Free energy of a lattice gas with plaquette interactions

Each site of the infinite square lattice is empty (0) or occupied (1). Every 2×2 block has Boltzmann weight 1 with no particle, just a diagonal pair, three particles or four particles; 2 with just a pair along x; and is otherwise forbidden. Bound κ = lim Z^(1/N), where Z sums these weights on a rectangle of N sites with free boundaries. The free energy per site is −kT ln κ.

Bounds are rounded outwards (lower ones down, upper ones up), and the gaps between them come from the printed numbers.

Let λₙ and μₙ be the growth factors of Z per row on an open strip and on a cylinder, with rows of n sites along x. Building Z column by column instead uses a matrix S that is symmetric, because the weights are mirror symmetric. It is also positive semidefinite, by Schur's product theorem, since the matrix of weights between the left and right sides of a plaquette is. Rayleigh's principle for S, with half of a strip as trial vector, gives κ^(n−m) ≥ λₙ/λₘ for any m < n, and tr Sⁿ gives κⁿ ≤ μₙ (Calkin–Wilf).

Each growth factor is the top eigenvalue of a transfer matrix T. Rows equivalent under spatial symmetry form one class. Entry (i, j) sums the weights of all rows of class j that can follow one of class i. Rows that are forbidden, or that nothing can follow, are left out.

Strip of 1, on 0, 1: T = [1 1; 1 1], so λ₁ = 2.
Strip of 2, on 00, 01, 11: T = [1 0 2; 0 1 1; 2 2 1] has the characteristic factor x² − 2x − 5, so λ₂ = 1 + √6 ≈ 3.4495.
Cylinder of 2, joined both ways round, on 00, 01, 11: T = [1 0 4; 0 1 1; 4 2 1] has the characteristic factor x² − 2x − 17, so μ₂ = 1 + 3√2 ≈ 5.2426.
Strip of 3, on 000, 001, 010, 011, 101, 111: T = [1 0 0 0 0 4; 0 0 0 2 0 2; 0 0 0 0 1 1; 0 2 0 1 1 1; 0 0 1 2 0 1; 4 4 1 2 1 1] maps (36, 21, 10, 19, 15, 51) to (240, 140, 66, 127, 99, 342), so 66/10 ≤ λ₃ ≤ 342/51. Numerically, λ₃ ≈ 6.6827.
Cylinder of 3, on 000, 001, 011, 111: T = [1 0 0 8; 0 0 2 2; 0 2 2 1; 8 6 3 1] maps (49, 13, 10, 55) to (489, 130, 101, 555), so 489/49 ≤ μ₃ ≤ 101/10. Numerically, μ₃ ≈ 10.041.
Strip of 4, on 0000, 0001, 0010, 0011, 0101, 0110, 0111, 1001, 1011, 1111: T = [1 0 0 0 0 0 0 0 0 8; 0 0 0 0 0 0 4 0 0 4; 0 0 0 0 0 0 0 0 2 2; 0 0 0 4 0 0 2 0 2 2; 0 0 0 0 1 0 1 0 1 1; 0 0 0 0 0 0 0 2 2 1; 0 4 0 2 1 0 1 2 2 1; 0 0 0 0 0 2 4 0 0 2; 0 0 2 2 1 1 2 0 1 1; 8 8 4 4 2 1 2 2 2 1] maps (35, 22, 10, 18, 7, 8, 19, 15, 13, 55) to (475, 296, 136, 246, 94, 111, 261, 202, 177, 739), so 94/7 ≤ λ₄ ≤ 111/8. Numerically, λ₄ ≈ 13.527.
Cylinder of 4, on 0000, 0001, 0011, 0101, 0111, 1111: T = [1 0 0 0 0 16; 0 0 0 0 4 4; 0 0 4 0 4 2; 0 0 0 1 2 1; 0 4 4 1 3 1; 16 16 8 2 4 1] maps (98, 27, 19, 8, 18, 117) to (1970, 540, 382, 161, 363, 2357), so 540/27 ≤ μ₄ ≤ 363/18. Numerically, μ₄ ≈ 20.115.
Cylinder of 5, on 00000, 00001, 00011, 00101, 00111, 01011, 01111, 11111: T = [1 0 0 0 0 0 0 32; 0 0 0 0 0 0 8 8; 0 0 0 0 8 0 8 4; 0 0 0 0 0 2 4 2; 0 0 8 0 8 2 6 2; 0 0 0 2 2 2 3 1; 0 8 8 4 6 3 4 1; 32 40 20 10 10 5 5 1] maps (172, 48, 32, 14, 27, 10, 30, 216) to (7084, 1968, 1320, 572, 1104, 408, 1224, 8890), so 408/10 ≤ μ₅ ≤ 1320/32. Numerically, μ₅ ≈ 41.123.
Cylinder of 6, on 000000, 000001, 000011, 000101, 000111, 001001, 001011, 001111, 010101, 010111, 011011, 011111, 111111: T = [1 0 0 0 0 0 0 0 0 0 0 0 64; 0 0 0 0 0 0 0 0 0 0 0 16 16; 0 0 0 0 0 0 0 16 0 0 0 16 8; 0 0 0 0 0 0 0 0 0 4 0 8 4; 0 0 0 0 16 0 0 16 0 4 0 12 4; 0 0 0 0 0 0 0 0 0 0 4 8 4; 0 0 0 0 0 0 4 4 0 2 2 6 2; 0 0 16 0 16 0 8 12 0 4 2 8 2; 0 0 0 0 0 0 0 0 1 3 0 3 1; 0 0 0 4 4 0 4 4 1 3 1 4 1; 0 0 0 0 0 4 8 4 0 2 2 4 1; 0 16 16 8 12 4 12 8 1 4 2 5 1; 64 96 48 24 24 12 24 12 2 6 3 6 1], so μ₆ ≈ 84.855.

Each eigenvalue lies between a Rayleigh quotient and the largest ratio (Tv)ᵢ/vᵢ of a positive vector (Collatz–Wielandt), and what follows uses those enclosures unrounded, or the exact values. The table skips some odd n, takes the best m, and gives the least gap so far in ln κ over the estimated entropy, Δ ≈ 0.20 per site.
n | m | κ ≥ | κ ≤ | gap/Δ | time
2 | 1 | 1.7247 | 2.2897 | 142% | <0.01 s
3 | 2 | 1.9373 | 2.1574 | 54% | <0.01 s
4 | 3 | 2.0242 | 2.1178 | 23% | <0.01 s
5 | 4 | 2.0562 | 2.1029 | 11% | <0.01 s
6 | 5 | 2.0690 | 2.0963 | 6.6% | <0.01 s
8 | 7 | 2.0778 | 2.0910 | 3.2% | <0.01 s
10 | 9 | 2.0808 | 2.0890 | 2.0% | <0.01 s
12 | 11 | 2.0823 | 2.0881 | 1.4% | 0.04 s
14 | 13 | 2.0833 | 2.0876 | 1.0% | 0.2 s
16 | 15 | 2.0840 | 2.0873 | 0.79% | 0.8 s

The trial vector may also weight the states 0, 1 along each side of the strip: (2, 3) lifts √(λ₃/λ₁) from 1.8279 to 1.8662, and (1, 2) lifts √(λ₅/λ₃) from 2.0401 to 2.0500. Strips and cylinders with rows along y give 2.081 ≤ κ ≤ 2.093 up to n = 10.

Altogether 0.7342 ≤ ln κ ≤ 0.7359. With all weights raised to the powers 1 ∓ 0.1, μ₁₆ gives κ ≤ 1.9856 and κ ≤ 2.2099. As ln κ is convex in that power, chords to κ ≥ 2.0840 bound its slope, the mean log weight per site: 0.48 ≤ ⟨ln w⟩ ≤ 0.59. So the entropy has 0.14 ≤ ln κ − ⟨ln w⟩ ≤ 0.26.